Weighted cluster bounds for the Kondo–Heisenberg model on the cross-linked ladder at n = 1

Spin-½ electrons move on an infinite one-dimensional lattice with sites A and B in each cell. Each site i also has a localized spin ½, labelled i′. Each cell's bonds, with the far end's cell offset in brackets, are of three types:
  α (legs): A–A(1), B–B(1), with t = 1, J′ = 1
  β (rungs): A–B, with t = 0.7, J′ = 0.49
  γ (diagonals): A–B(1), B–A(1), with t = −0.5, J′ = 0.25
Each site has five bonds.

  H = Σ_bonds [−t T_ij + J′ S_i′·S_j′] + Σ_sites J_K S_i·S_i′,

with T_ij = Σ_σ (c†_iσ c_jσ + h.c.), n_i = n_i↑ + n_i↓ and S_i the spin at i. Here J_K = 6. There is n = 1 electron per site, and e is the ground-state energy per site. How well do clusters of 2 to 5 sites bound e from below?

Bounds are rounded outwards (lower ones down, upper ones up), and levels are rounded down unless marked “about”. Unless stated otherwise, gaps and percentages come from the printed numbers.

Single bonds. Sharing each site's terms equally among its bonds writes H as a sum of two-site operators h.
  α, 2 per cell: h = −T_12 + S_1′·S_2′ + 1.2(S_1·S_1′ + S_2·S_2′). With N = 0 to 4 electrons the lowest levels are −0.75, −0.55 − 0.3√19 ≥ −1.8577, −3.0269, −0.55 − 0.3√19 ≥ −1.8577 and −0.75.
  β, 1 per cell: h = −0.7 T_12 + 0.49 S_1′·S_2′ + 1.2(S_1·S_1′ + S_2·S_2′). The levels are −0.3675, −1.3391, −2.2846, −1.3391 and −0.3675.
  γ, 2 per cell: h = 0.5 T_12 + 0.25 S_1′·S_2′ + 1.2(S_1·S_1′ + S_2·S_2′). The levels are −0.1875, −0.3625 − 0.075√129 ≥ −1.2144, −1.9969, −0.3625 − 0.075√129 ≥ −1.2144 and −0.1875.
The minima add, so e ≥ [2 × (−3.0269) − 2.2846 + 2 × (−1.9969)]/2 = −6.1661.

Upper bounds come from trial states. Uncorrelated sites, filled at random so as to minimize just the on-site terms, have energy −4.5. A Fermi sea among frozen local spins (hardly any net spin) gives e ≤ −2.3599. Matrix-product states of bond dimension 16, 40 and 100 give e ≤ −4.6928, −4.7103 and −4.7121. A gap is the distance from a lower bound to −4.7121, relative to the energy −4.5 + 4.7121 = 0.2121 gained over the uncorrelated sites.

Anderson's clusters. Averaging a ground state over the lattice's symmetries keeps its energy and gives equivalent terms equal means. All sites are equivalent. So if a cluster operator h has the same total coefficient, for each type of term, as one cell of H − μ Σ n_i, then 2e − 2μ = ⟨h⟩, which is at least the lowest level λ of h over all sectors of particle number and Sᶻ. Each bound has its own best μ, and a cluster's means refer to a mixture of the lowest states of h with the right density. The table gives the lower bound on e when each total is shared equally, and when the shares are optimized. Sites are named by position, so B1 is site B of cell 1.
row | sites | shape | bonds | largest sector | equal weights | optimized | gap | seconds
(a) | A0 B0 A1 | triangle | 1α 1β 1γ | 56 | −5.3033 | −5.0632 | 166% | <0.1
(b) | A0 B0 A1 B1 | complete graph | 2α 2β 2γ | 346 | −4.9605 | −4.9605 | 117% | <0.1
(c) | A0 B0 A1 B1 A2 | five triangles | 3α 2β 3γ | 2252 | −4.8752 | −4.7586 | 22% | 5

Number the sites as listed, from 1. Row (a) has bonds α 13, β 12, γ 23. In its certificate, at μ = −0.28, h is the sum over rows of the coefficient times the average of the operators.
operators | equal share | mean at equal shares (uncertified) | optimized coefficient, rounded
S_i·S_i′, total 12:
  S_1·S_1′ | 1/3 | −0.52 | 4.95
  S_2·S_2′ | 1/3 | −0.72 | −0.06
  S_3·S_3′ | 1/3 | −0.51 | 7.11
n_i, total 0.56:
  n_1 | 1/3 | 1.01 | 0.31
  n_2 | 1/3 | 0.98 | 0.07
  n_3 | 1/3 | 1.01 | 0.18
The terms that leave no choice add −2 T_13 − 0.7 T_12 + T_23 + 2 S_1′·S_3′ + 0.49 S_1′·S_2′ + 0.5 S_2′·S_3′.
With 0, 1, 2, … electrons the lowest levels are about −1.50, −6.36, −9.558, −9.566, −9.566, −5.76, −0.38. The proved minimum gives e ≥ [−9.5664 − 0.28 × 2]/2 = −5.0632. Equal weights let ⟨S_3·S_3′⟩ exceed ⟨S_2·S_2′⟩ by 0.21, and the optimum brings both to about −0.64.

Reweighting (a) gains 0.2401, or 41% of its gap at equal weights. By the unrounded bounds of separate runs, reweighting only S_i·S_i′ gives over 99% of that gain and only n_i gives 3%.

The gap 0.3511 of (a) splits among the terms of H by the difference of their uncertified means:
term | coefficient per site | mean in the bound | in the best trial state | part of the gap
T_ij on α bonds | −1 | 0.6725 | 0.2708 | 0.4017
T_ij on β bonds | −0.35 | 0.4077 | 0.1634 | 0.0855
T_ij on γ bonds | 0.5 | −0.4123 | −0.1071 | 0.1526
S_i·S_i′ | 6 | −0.6369 | −0.7105 | −0.4416
S_i′·S_j′ on α bonds | 1 | −0.1878 | −0.0599 | 0.1279
S_i′·S_j′ on β bonds | 0.245 | −0.0660 | −0.0223 | 0.0107
S_i′·S_j′ on γ bonds | 0.25 | −0.0649 | −0.0082 | 0.0142
These approximate parts add up to 0.3510.

Result: −4.7586 ≤ e ≤ −4.7121, a gap of 22%. The lower bound comes from row (c), by a separate certificate that is not shown.